Random isotopes in a harmonic fluorite lattice: the zero-point energy

Atoms of mass 1 on the infinite fluorite lattice (fcc A sites, bonded to B sites in all the tetrahedral holes) have one displacement x each. An A site (1/3 of all) has 8 neighbours, and a B site has 4 neighbours. A bond costs ½K(x_i − x_j)², with K = 1. Independently, with probability 1/2, each B atom has its mass multiplied by 1/4.
Bound the quantum ground-state energy per atom, e, with ħ = 1.

Bounds and ranges, including those in percent, are rounded outwards (lower ends down, upper ends up). Gaps and other percentages come from the printed bounds.

Let ξ = 1 or 4 be the factor on a B atom's inverse mass, so that ξ_k = ⟨ξᵏ⟩ = 5/2, 17/2, 65/2, 257/2. With D the force-constant matrix in mass-weighted coordinates, e = ½ tr √D per atom. This is 1.1082384 to 1.1082809 if every ξ = 1, and 1.7625460 to 1.7626079 if every ξ = 4. It is jointly concave in the ξ's and, as a trace norm, jointly convex in their square roots. By Jensen's inequality, the uniform crystal with ξ = 5/2 gives e ≤ 1.487488, and that with ξ = 9/4 = ⟨√ξ⟩² gives e ≥ 1.434284. With Φ the force constants, D has the spectrum of D′ = √Φ M⁻¹ √Φ, which is linear in the ξ's. Raising one ξ lowers D′^(−1/2), and with it the slope of e in any other, so e is also concave in the probability. Two pure domains thus give e ≥ 1/2 × 1.1082384 + 1/2 × 1.7625460 ≥ 1.435392.

At most μ₀ = 1 mode per atom can have ω > 0. The moments μ_k = tr Dᵏ per atom are sums over closed walks on the atoms. Staying has the weight 8/m on A and 4/m on B, and stepping along a bond −K/m. Using one B atom j times brings a factor ξ_j:
μ₁ = 8/3 + (8/3)ξ₁ = 28/3
μ₂ = 64/3 + (16/3)ξ₁ + (32/3)ξ₂ = 376/3
μ₃ = 512/3 + 64ξ₁ + 32ξ₂ + (128/3)ξ₃ = 5968/3
μ₄ = 4096/3 + (2048/3)ξ₁ + (1088/3)ξ₂ + (160/3)ξ₁² + (512/3)ξ₃ + (512/3)ξ₄ = 101896/3

Now 2e sums ω over the modes, and μ_k sums ω²ᵏ. By Hölder's inequality, e ≤ ½√(μ₀μ₁) ≤ 1.5276 and e ≥ ½√(μ₁³/μ₂) ≥ 1.2734. Polynomials that are nonnegative for ω ≥ 0 and have no odd power beyond ω, summed over the modes, do better:
(ω − 2)²(ω − 4)²(ω² + 12ω + 44) = ω⁶ − 48ω⁴ + 1200ω² − 3456ω + 2816 ≥ 0, so 6912e ≤ 2816μ₀ + 1200μ₁ − 48μ₂ + μ₃, or e ≤ 1.4453.
ω(ω − 3)²(ω − 4)²(61ω³ + 854ω² + 4309ω + 8232) = 61ω⁸ − 3194ω⁶ + 64621ω⁴ − 762480ω² + 1185408ω ≥ 0, so 2370816e ≥ 762480μ₁ − 64621μ₂ + 3194μ₃ − 61μ₄, or e ≥ 1.3916.

Such polynomials with n double roots need the moments up to μ_2n, and the best roots are Gauss nodes. The moments are exact, from an expansion in the fluctuations of ξ with the listed number of terms.
n | μ_2n/μ_(2n−1) | terms | e ≥ | e ≤ | gap/upper bound | seconds from n − 1 to n
2 | 17.1 | 110 | 1.405 | 1.445 | 2.8% | 0.002
3 | 18.0 | 604 | 1.4240 | 1.4381 | 0.98% | 0.004
4 | 18.5 | 3089 | 1.4321 | 1.4366 | 0.31% | 0.008
5 | 18.8 | 15159 | 1.43347 | 1.43599 | 0.18% | 0.03
6 | 19.1 | 72587 | 1.43453 | 1.43578 | 0.087% | 0.1
8 | 19.7 | 1618864 | 1.435163 | 1.435633 | 0.033% | 5
The moments haven't caught up with the lower bound from uniform crystals, and 1.435392 ≤ e ≤ 1.435633.

The random mixture lies at most 0.017% above two pure domains. At other probabilities, with n = 7 or the domains for the lower bound:
probability | μ₁ | μ₂ | e ≥ | e ≤ | excess over domains
0.1 | 92/15 | 824/15 | 1.173669 (domains) | 1.173883 | at most 0.019%
0.25 | 22/3 | 244/3 | 1.271815 (domains) | 1.272086 | at most 0.022%
0.75 | 34/3 | 508/3 | 1.598969 (domains) | 1.599217 | at most 0.016%
0.9 | 188/15 | 2936/15 | 1.697115 (domains) | 1.697308 | at most 0.012%